Proving the ground-state spin of a seven-site cluster with 14 bonds as a hopping varies

The seven sites have one orbital each, and the 14 bonds are 1–2–…–7, 1–5, 1–7, 2–5, 2–6, 2–7, 3–6, 4–7 and 5–7. The Hamiltonian is H = −t Σ hᵢⱼ + U Σ nᵢ↑nᵢ↓, where hᵢⱼ = Σσ (c†ᵢσ cⱼσ + h.c.) hops along a bond. Here t = 1 and U = 4, so energies are in units of t.

Let H(λ) be this Hamiltonian with the hopping on 2–3 multiplied by λ. E(S) is the finite model's lowest energy with eight electrons and total spin S. Which spin is lowest at each point of 0.8 ≤ λ ≤ 1.6?

Lower bounds are rounded down, intervals where the spin is proved are rounded inwards, and those that contain a crossing outwards. Percentages come from the printed intervals.

Values on a grid prove nothing in between, but each E is a minimum of functions linear in λ, and so is concave. It therefore lies above the chord through any two lower bounds, between their points, and below the straight line ⟨H(λ)⟩ of any one trial state, whose slope is that state's hopping energy on the scaled bonds per unit λ. The lower bounds below come from verified Cholesky factorizations (the numbers of multiplets are 490 for S = 0 and 588 for S = 1; 0.5 s in all), and the lines from the lowest state at each point, rounded upwards.

λ | E(0) ≥ | line above E(0) | E(1) ≥ | line above E(1) | other spins ≥
0.8 | −1.9523 | −1.2303 − 0.9022λ | −2.0361 | −1.6398 − 0.4952λ | −1.4147
1 | −2.1529 | −1.0669 − 1.0859λ | −2.1669 | −1.3591 − 0.8077λ | −1.4759
1.06 | −2.2193 | −1.0269 − 1.1247λ | −2.2179 | −1.2752 − 0.8892λ | −1.5027
1.2 | −2.3823 | −0.941 − 1.2009λ | −2.3539 | −1.0994 − 1.0453λ | −1.5854
1.6 | −2.8964 | −0.7216 − 1.3591λ | −2.8315 | −0.7335 − 1.3111λ | −1.9763

The lines above E(0) from λ = 1.2 and 1.6 meet at λ ≈ 1.38685, at a height of −2.6065. The nearest rival chord, under E(1), is at −2.5770 there and clears both ends too, so S = 0 on that whole interval. Between λ = 1 and 1.06, the chord under E(0) minus the line −1.3591 − 0.8077λ above E(1) goes from 0.0139 to −0.004038, which gives S = 1 from 1 up to 1.046. Between λ = 1.06 and 1, the chord under E(1) minus the line −1.0269 − 1.1247λ above E(0) goes from 0.001182 to −0.0153, which gives S = 0 from 1.06 down to 1.0557. The points were chosen one at a time, each near the middle of a long stretch that was still open. Using every interval's chords and the lines from its two ends, they decide this much:

point added | proved | share of the range left open
0.8 and 1.6 | S = 1 on (0.8, 0.922); S = 0 on (1.423, 1.6) | 63%
1.2 | S = 1 on (0.8, 0.944); S = 0 on (1.131, 1.6) | 23%
1 | S = 1 on (0.8, 1.04); S = 0 on (1.094, 1.6) | 6.8%
1.06 | S = 1 on (0.8, 1.0528); S = 0 on (1.0557, 1.6) | 0.36%

The triplet and the singlet cross somewhere in 1.0528 ≤ λ ≤ 1.0557. At λ = 1.06 their lines' slopes are −0.8892 and −1.1247, so raising λ favours the singlet.